Building a superpotential for a power plus a logarithm in two dimensions, one function at a time

In the continuum in two dimensions, H = −∇² + V(r) (ħ = 1, mass ½), with V(r) = r² + 4 ln r. Bound the lowest level E with m = 0 and with |m| = 1 by factorizing H. Errors are relative to the kinetic energy.

Bounds are rounded outwards (lower ones down, upper ones up). Errors come from the printed numbers, unless stated otherwise.

For m = 0 and any φ(r), let A = d/dr − 1/(2r) + φ. On reduced radial functions H = A†A + L, where L = V + φ′ + φ/r − φ², so E ≥ inf L (Barta), as A†A ≥ 0. If the solution of Au = 0 has a finite norm and energy, it gives the upper bound ⟨L⟩. Maximizing inf L is a convex problem. Of 33 candidate terms, each step adds the one that does best and can be rounded and proved in interval arithmetic, with near ties going to the shorter formula. A few of the others, picked by rank, are compared with it, using unrounded and uncertified optima. The tables give each step's bounds, L at a few radii, and the time to round and prove the lower bound. Errors are measured from the middle of the node count's interval.

1. Alone, √r leaves an error of 4.2%. Using √(0.2 + r) instead would make it 5.8 times as large, and using a constant instead would make it 19 times as large. With φ = 2.11√r, L = 3.165/√r − 4.4521r + r² + 4 ln r ≥ −0.29, tightest at r ≈ 0.34 and 1.1. Here u = √r exp(−211r^(3/2)/150).
2. Adding r e^(−25r²) removes 24% of the error. That gain would be 73% as large with r/(1 + r²), 5.6% with a constant and under 1% with 1/√r. With φ = 2.1√r − 0.4r e^(−25r²), L = 3.15/√r − 4.41r + r² + 4 ln r − 0.8e^(−25r²) + 1.68r^(3/2) e^(−25r²) + 20r²e^(−25r²) − 0.16r²e^(−50r²) ≥ −0.265, tightest at r ≈ 0.53. Here u = √r exp(−1.4r^(3/2) − 0.008e^(−25r²)).
3. Adding r e^(−0.5r) removes 23% of the error. That gain would be 97% as large with r/√(1 + r²), 14% with 1/(2 + r) and under 1% with 1/√r. With φ = 2.02√r − 0.2r e^(−25r²) + 0.123r e^(−0.5r), L = 3.03/√r − 4.0804r + r² + 4 ln r + 0.246e^(−0.5r) − 0.0615r e^(−0.5r) − 0.49692r^(3/2) e^(−0.5r) − 0.015129r²e^(−r) − 0.4e^(−25r²) + 0.808r^(3/2) e^(−25r²) + 10r²e^(−25r²) − 0.04r²e^(−50r²) + 0.0492r²e^(−r(0.5 + 25r)) ≥ −0.247, tightest at r ≈ 0.17, 0.45 and 0.99.
4. Adding r e^(−5r) removes 40% of the error. That gain would be 98% as large with r/(0.04 + r²). With φ = 0.9√r − 0.1r e^(−25r²) + 1.9r e^(−0.5r) + 1.79r e^(−5r), φ′ = 0.45/√r + (5r² − 0.1)e^(−25r²) + 0.95(2 − r)e^(−0.5r) + 1.79(1 − 5r)e^(−5r) and L ≥ −0.223, tightest at r ≈ 0.34 and 1.0.
5. Adding r e^(−4r²) removes 39% of the error. That gain would be 31% as large with r/(4 + r²). With φ = √r + 0.02r e^(−25r²) + 1.728r e^(−0.5r) + 1.22r e^(−5r) + 0.126r e^(−4r²), φ′ = 0.5/√r + (0.02 − r²)e^(−25r²) + 0.864(2 − r)e^(−0.5r) + 1.22(1 − 5r)e^(−5r) + 0.126(1 − 8r²)e^(−4r²) and L ≥ −0.209, tightest at r ≈ 0.098 and 0.51.

A validated node count gives −0.186842 < E < −0.186841, with a kinetic energy near 2.43.
step | lower | error | upper | error | L(0.04) | L(0.24) | L(0.51) | L(0.91) | L(2) | time
1 | −0.29 | 4.2% | −0.1844 | 0.10% | 2.77 | −0.26 | −0.27 | −0.28 | 0.11 | 9 ms
2 | −0.265 | 3.2% | −0.1856 | 0.051% | 1.974 | −0.150 | −0.264 | −0.260 | 0.180 | 30 ms
3 | −0.247 | 2.5% | −0.18587 | 0.040% | 1.985 | −0.228 | −0.244 | −0.244 | 0.274 | 50 ms
4 | −0.223 | 1.5% | −0.1852 | 0.068% | −0.079 | −0.214 | −0.195 | −0.211 | 1.292 | 60 ms
5 | −0.209 | 0.91% | −0.1852 | 0.068% | −0.035 | −0.207 | −0.209 | −0.208 | 1.255 | 0.1 s

Refitting without one term multiplies the final unrounded error by ∞ (√r), 1.1 (r e^(−25r²)), 2.8 (r e^(−0.5r)), 2.2 (r e^(−5r)) and 1.6 (r e^(−4r²)). At step 5 the dual optimum (uncertified), the lowest-energy distribution that these terms can't rule out, puts probabilities 0.081, 0.314, 0.209 and 0.396 at r ≈ 0.0880, 0.309, 0.536 and 0.882. Its ⟨r⟩ ≈ 0.565 and ⟨V⟩ ≈ −2.58 compare with the true 0.568 and −2.62.

For |m| = 1, L = V + φ′ + 3φ/r − φ².

1. Alone, √r leaves an error of 8.2%. Using √(0.2 + r) instead would make it 1.6 times as large, and using a constant instead would make it 4.5 times as large. With φ = 1.7√r, L = 5.95/√r − 2.89r + r² + 4 ln r ≥ 4.05, tightest at r ≈ 0.95. Here u = r^(3/2) exp(−17r^(3/2)/15).
2. Adding r removes 94% of the error. That gain would be 98% as large with r/√(25 + r²). With φ = 1.24√r + 0.488r, L = 4.34/√r + 1.952 − 1.5376r − 1.21024r^(3/2) + 0.761856r² + 4 ln r ≥ 4.3, tightest at r ≈ 0.65 and 1.4. Here u = r^(3/2) exp(−62r^(3/2)/75 − 0.244r²).
3. Adding r/√(0.25 + r²) removes 84% of the error. That gain would be 29% as large with r e^(−5r). With φ = 0.86√r + 0.639r + 0.2522r/√(0.25 + r²), L = 3.01/√r + 2.556 − 0.7396r − 1.09908r^(3/2) + 0.591679r² + 4 ln r + 1.0088/√(0.25 + r²) − 0.433784r^(3/2)/√(0.25 + r²) − 0.3223116r²/√(0.25 + r²) − 0.06360484r²/(0.25 + r²) − 0.2522r²/(0.25 + r²)^(3/2) ≥ 4.3127, tightest at r ≈ 0.28, 0.75 and 1.5.

A validated node count gives 4.31506789 < E < 4.31506790, with a kinetic energy near 3.25.
step | lower | error | upper | error | L(0.2) | L(0.62) | L(1) | L(1.5) | L(2) | time
1 | 4.05 | 8.2% | 4.335 | 0.61% | 6.33 | 4.24 | 4.06 | 4.40 | 5.20 | 8 ms
2 | 4.3 | 0.46% | 4.31519 | 0.0038% | 4.833 | 4.300 | 4.306 | 4.302 | 4.343 | 20 ms
3 | 4.3127 | 0.073% | 4.3150769 | 0.00028% | 4.3302 | 4.3136 | 4.3137 | 4.3128 | 4.3296 | 70 ms

At step 3 the dual optimum (uncertified), the lowest-energy distribution that these terms can't rule out, puts probabilities 0.0548, 0.5000 and 0.4452 at r ≈ 0.2836, 0.7414 and 1.474. Its ⟨r⟩ ≈ 1.04 and ⟨V⟩ ≈ 1.06 compare with the true 1.04 and 1.07.

These factorizations alone put the excitation energy between 4.498 and 4.525.